The first gap of a non-separable two-dimensional optical lattice, without searching the zone

An atom in the infinite continuum has H = −(∂x² + ∂y²) + V, of period 2π in each coordinate, with

V = −1.5 C₁ − 1.5 C₂ + 0.8 C₃
C₁ = cos x
C₂ = cos y
C₃ = cos x cos y

All quantities are dimensionless, and Eₙ(k) is the nth Bloch level. Bound Δ = min E₂(k) − max E₁(k).

Bounds are rounded outwards (lower ones down, upper ones up). Percentages and bounds on Δ come from the printed numbers.

First compare with separable potentials. For factors in [−1, 1], a product falls short of 1 by at most the sum of their shortfalls, and is at most the mean of their squares. Both bounds are exact at the origin:

−1 + cos x + cos y ≤ C₃ ≤ 1/2 + (1/4) cos 2x + (1/4) cos 2y
V ≥ V₋ = −0.8 − 0.7 cos x − 0.7 cos y
V ≤ V₊ = 0.4 − 1.5 cos x + 0.2 cos 2x − 1.5 cos y + 0.2 cos 2y

Their bands are sums of one-dimensional bands, whose edges are periodic or antiperiodic levels. Leaving out the constants:

axis | V₋: band 1 starts above | V₋: band 2 starts above | V₊: band 1 ends below
x | −0.208 | 0.527 | −0.646
y | −0.208 | 0.527 | −0.646

So E₁ ≤ 0.4 − 0.646 − 0.646 = −0.892 and, exciting along x, E₂ ≥ −0.8 + 0.527 − 0.208 = −0.481. That proves Δ ≥ 0.411.

Next put walls at x, y = ±π. Every Bloch state is allowed by free (Neumann) walls, and every state within hard (Dirichlet) walls obeys any Bloch condition. So at all k, E₂ is at least the second free level N₂, and E₁ at most the first hard level D₁. The box's states separate by parity. Term by term V ≥ −(1.5×1 + 1.5×1 + 0.8×1) = −3.8, and subdividing the cell proves V ≥ v = −2.21.

The factor cosⁿ(x/2) vanishes on the walls, and has ⟨−∂x²⟩ = n²/(8n − 4) and ⟨cos hx⟩ = n!²/[(n − h)!(n + h)!]. The product with n = 2 and 2 has kinetic energy 1/3 + 1/3, and ⟨C₁⟩ = 2/3, ⟨C₂⟩ = 2/3 and ⟨C₃⟩ = 4/9. So D₁ ≤ −0.977, which with the bound from V₋ gives Δ ≥ 0.496.

N₂ is the least of the second all-even free level and the other parities' lowest ones. To see how one is bounded, take the lowest that is odd only in y.

function | kinetic energy t | mean square
f₁ = sin(y/2) | 0.25 | 1/2
f₂ = cos x sin(y/2) | 1.25 | 1/4
f₃ = sin(3y/2) | 2.25 | 1/2
f₄ = cos x sin(3y/2) | 3.25 | 1/4
f₅ = cos 2x sin(y/2) | 4.25 | 1/4
f₆ = cos 2x sin(3y/2) | 6.25 | 1/4

C₁f₁ = f₂
C₂f₁ = −(1/2) f₁ + (1/2) f₃
C₃f₁ = −(1/2) f₂ + (1/2) f₄
Vf₁ = 0.75 f₁ − 1.9 f₂ − 0.75 f₃ + 0.4 f₄
C₁f₂ = (1/2) f₁ + (1/2) f₅
C₂f₂ = −(1/2) f₂ + (1/2) f₄
C₃f₂ = −(1/4) f₁ + (1/4) f₃ − (1/4) f₅ + (1/4) f₆
Vf₂ = −0.95 f₁ + 0.75 f₂ + 0.2 f₃ − 0.75 f₄ − 0.95 f₅ + 0.2 f₆

Orthogonal to f₁ and f₂, H ≥ t + v ≥ 2.25 − 2.21 = 0.04. So E = −0.51 is a lower bound if the Schur complement of H − E on f₁ and f₂ is nonnegative. Each other function lowers that by at most the product of its couplings over t + v − E, which leaves 1/2 × [[a, b], [b, c]], with
a = 1.51 − 0.5625/0.55 − 0.08/1.55 ≥ 0.435
c = 1.255 − 0.04/0.55 − 0.28125/1.55 − 0.45125/2.55 − 0.02/4.55 ≥ 0.819
|b| = |−0.95 + 0.15/0.55 + 0.15/1.55| ≤ 0.581
As a > 0 and ac ≥ b², this level is at least −0.51. That is no better than the −0.481 from V₋.

In large bases of sines and cosines, Ritz's method and a Schur complement, with V ≥ −2.21 on the omitted functions, give:

walls | first function | its energy | lowest level | second level
free | 1 | 0 | [−1.077, −1.076] | [0.437, 0.438]
free | sin(y/2) | 1 | [−0.13208, −0.13207] | –
free | sin(x/2) | 1 | [−0.13208, −0.13207] | –
free | sin(x/2) sin(y/2) | 2.2 | [1.241, 1.242] | –
hard | cos(x/2) cos(y/2) | −0.8 | [−1.00884, −1.00883] | –

So N₂ ≥ −0.13208, from the sin(y/2) level, D₁ ≤ −1.00883, and Δ ≥ 0.87675. Conversely, E₂ ≤ −0.13207 at k = (0, 1/2) and E₁ ≥ −1.00884 at (1/2, 1/2), so Δ ≤ 0.87677. Reflected in the walls, a box's states are Bloch states, and here the walls lose nothing within the precision. Smaller bases, with at least one function for each level, fall short of that upper bound on Δ as follows.

kinetic energy up to | free functions | N₂ ≥ | D₁ ≤ | Δ ≥ | relative shortfall | time
1 | 6 | −1.73 | −0.79 | −0.94 | 207% | 15 ms
2.5 | 13 | −0.35 | −1.00 | 0.65 | 26% | 24 ms
5 | 22 | −0.1346 | −1.0058 | 0.8712 | 0.64% | 17 ms
10 | 39 | −0.13210 | −1.00882 | 0.87672 | 0.0057% | 16 ms

Moving one pair of walls to 0 and 2π gives N₂ ≥ −1.044 and D₁ ≤ −0.121 for x; N₂ ≥ −1.044 and D₁ ≤ −0.121 for y. Each of these fails to separate the bands.